The order of the low levels of OLi⁹⁺ at R = 0.3 bohr

Two electrons move in the continuum around fixed nuclei: O and Li are a distance R apart, where R = 0.3. In atomic units Ĥ = h₁ + h₂ + 1/r₁₂, with h = −∇²/2 − 8/r_O − 3/r_Li. Energies omit the nuclear repulsion, 24/0.3 = 80. The point group is C∞v, of whose rotations about the z axis only multiples of 45° are used to sort the states. Levels are numbered 1¹Σ⁺, 2¹Σ⁺, … in each sector. How much of their order can be proved?

Bounds are rounded outwards (lower ones down, upper ones up). Gaps come from the printed numbers.

The states of h below −3.1 are counted by the eigenvalues above 1 of its Birman–Schwinger kernel. Expanding that in 1300 Sturmians, with a bound on the rest, shows that eigenvalue number 31 is at most 0.906, so there are only 30: 10×σ + 6×π + 3×δ + φ. Gaussian orbitals |i⟩ approximate those, and 5×σ + 3×π + δ more allow for correlation. Bounds on their residuals prove h ≥ Σ eᵢ|i⟩⟨i| − 3.1(1 − P), where P projects on all 43. These are the main ones used below, with their radius about the centre of charge, their mean inverse distance from each kind of centre (which shows where they sit) and their e:

orbital | √⟨r²⟩ | ⟨1/r_O⟩ | ⟨1/r_Li⟩ | e
1σ | 0.219 | 7.98 | 3.62 | −42.236
2σ | 0.448 | 3.06 | 4.07 | −17.595
1π | 0.549 | 2.42 | 2.14 | −13.798
3σ | 0.708 | 2.25 | 1.59 | −12.386
4σ | 1.1 | 1.28 | 1.50 | −7.297
5σ | 0.99 | 1.29 | 1.33 | −6.934
2π | 1.0 | 1.24 | 1.26 | −6.796
1δ | 1.1 | 1.18 | 1.14 | −6.560
3π | 1.3 | 1.12 | 1.04 | −6.329
6σ | 1.5 | 1.06 | 0.85 | −5.862

Without repulsion a configuration has its bare energy, the sum of its e. A state with an electron outside P is only known to lie above −42.236 − 3.1 = −45.336, a ceiling on every bound from these orbitals. Bazley's projection restores part of the repulsion: by Cauchy–Schwarz, 1/r₁₂ is at least the operator that is (Q r₁₂ Q)⁻¹ on a set Q of configurations and 0 elsewhere, so that replacement lowers every level. Here Q holds all 1849 products, and the true Ĥ in the same space gives upper bounds (24 s). Each gap is relative to the level's distance below the one-electron ion at −42.232.

level | leading configuration (uncertified) | its bare energy | lower | upper | gap
1¹Σ⁺ | (1σ)² over 99% | −42.236 − 42.236 = −84.472 | −79.894 | −79.563 | 0.89%
1³Σ⁺ | 1σ 2σ over 99% | −42.236 − 17.595 = −59.831 | −57.561 | −57.526 | 0.23%
2¹Σ⁺ | 1σ 2σ 99% | −42.236 − 17.595 = −59.831 | −56.975 | −56.799 | 1.2%
1³Π | 1σ 1π 99% | −42.236 − 13.798 = −56.034 | −53.985 | −53.957 | 0.24%
1¹Π | 1σ 1π 98% | −42.236 − 13.798 = −56.034 | −53.712 | −53.624 | 0.77%
2³Σ⁺ | 1σ 3σ 99% | −42.236 − 12.386 = −54.622 | −52.937 | −52.919 | 0.17%
3¹Σ⁺ | 1σ 3σ 98% | −42.236 − 12.386 = −54.622 | −52.673 | −52.598 | 0.72%
3³Σ⁺ | 1σ 4σ 98% | −42.236 − 7.297 = −49.533 | −48.450 | −48.423 | 0.44%
4¹Σ⁺ | 1σ 4σ 97% | −42.236 − 7.297 = −49.533 | −48.355 | −48.288 | 1.1%
4³Σ⁺ | 1σ 5σ 97% | −42.236 − 6.934 = −49.170 | −47.989 | −47.943 | 0.81%
5¹Σ⁺ | 1σ 5σ 98% | −42.236 − 6.934 = −49.170 | −47.975 | −47.922 | 0.93%
2³Π | 1σ 2π 98% | −42.236 − 6.796 = −49.032 | −47.887 | −47.846 | 0.73%
2¹Π | 1σ 2π 98% | −42.236 − 6.796 = −49.032 | −47.876 | −47.830 | 0.82%
1³Δ | 1σ 1δ 98% | −42.236 − 6.560 = −48.796 | −47.700 | −47.662 | 0.70%
1¹Δ | 1σ 1δ 98% | −42.236 − 6.560 = −48.796 | −47.695 | −47.655 | 0.74%
3³Π | 1σ 3π 97% | −42.236 − 6.329 = −48.565 | −47.566 | −47.544 | 0.41%
3¹Π | 1σ 3π 96% | −42.236 − 6.329 = −48.565 | −47.500 | −47.457 | 0.82%
5³Σ⁺ | 1σ 6σ 98% | −42.236 − 5.862 = −48.098 | −47.223 | −47.204 | 0.38%

The same calculation puts every other level at −47.152 or above, so exactly 5·1 + 4·2 + 5·3 + 4·6 = 52 states lie lower, counting each level's spin and spatial degeneracy. The proved order is 1¹Σ⁺ < 1³Σ⁺ < 2¹Σ⁺ < 1³Π < 1¹Π < 2³Σ⁺ < 3¹Σ⁺ < 3³Σ⁺ < 4¹Σ⁺ < {4³Σ⁺, 5¹Σ⁺} < {2³Π, 2¹Π} < {1³Δ, 1¹Δ} < 3³Π < 3¹Π < 5³Σ⁺, with overlapping enclosures in braces.

Separate Temple–Lehmann bounds with correlated Gaussians narrow 1¹Σ⁺ to [−79.572672, −79.572609], 1³Σ⁺ to [−57.531008, −57.530207], 2¹Σ⁺ to [−56.81257, −56.81202], 1³Π to [−53.960441, −53.959641] and 3¹Σ⁺ to [−52.60410, −52.60330].

Where one configuration makes up at least half of both a triplet and a singlet of the same symmetry, the best of these enclosures test Hund's rule. The means are those of the pure configuration in each spin:

configuration | levels | ⟨r₁₂⟩ | ⟨1/r₁₂⟩ | singlet − triplet | lower level
1σ 2σ | 1³Σ⁺, 2¹Σ⁺ | 0.504, 0.440 | 2.34, 3.15 | [0.717637, 0.718988] | triplet
1σ 1π | 1³Π, 1¹Π | 0.562, 0.520 | 2.13, 2.53 | [0.247641, 0.336441] | triplet
1σ 3σ | 2³Σ⁺, 3¹Σ⁺ | 0.678, 0.664 | 1.74, 2.12 | [0.31490, 0.33370] | triplet
1σ 4σ | 3³Σ⁺, 4¹Σ⁺ | 1.10, 1.09 | 1.13, 1.27 | [0.068, 0.162] | triplet
1σ 5σ | 4³Σ⁺, 5¹Σ⁺ | 0.946, 0.945 | 1.26, 1.30 | [−0.032, 0.067] | undecided
1σ 2π | 2³Π, 2¹Π | 0.970, 0.969 | 1.22, 1.25 | [−0.030, 0.057] | undecided
1σ 1δ | 1³Δ, 1¹Δ | 1.00, 1.00 | 1.17, 1.18 | [−0.033, 0.045] | undecided
1σ 3π | 3³Π, 3¹Π | 1.23, 1.22 | 1.04, 1.15 | [0.044, 0.109] | triplet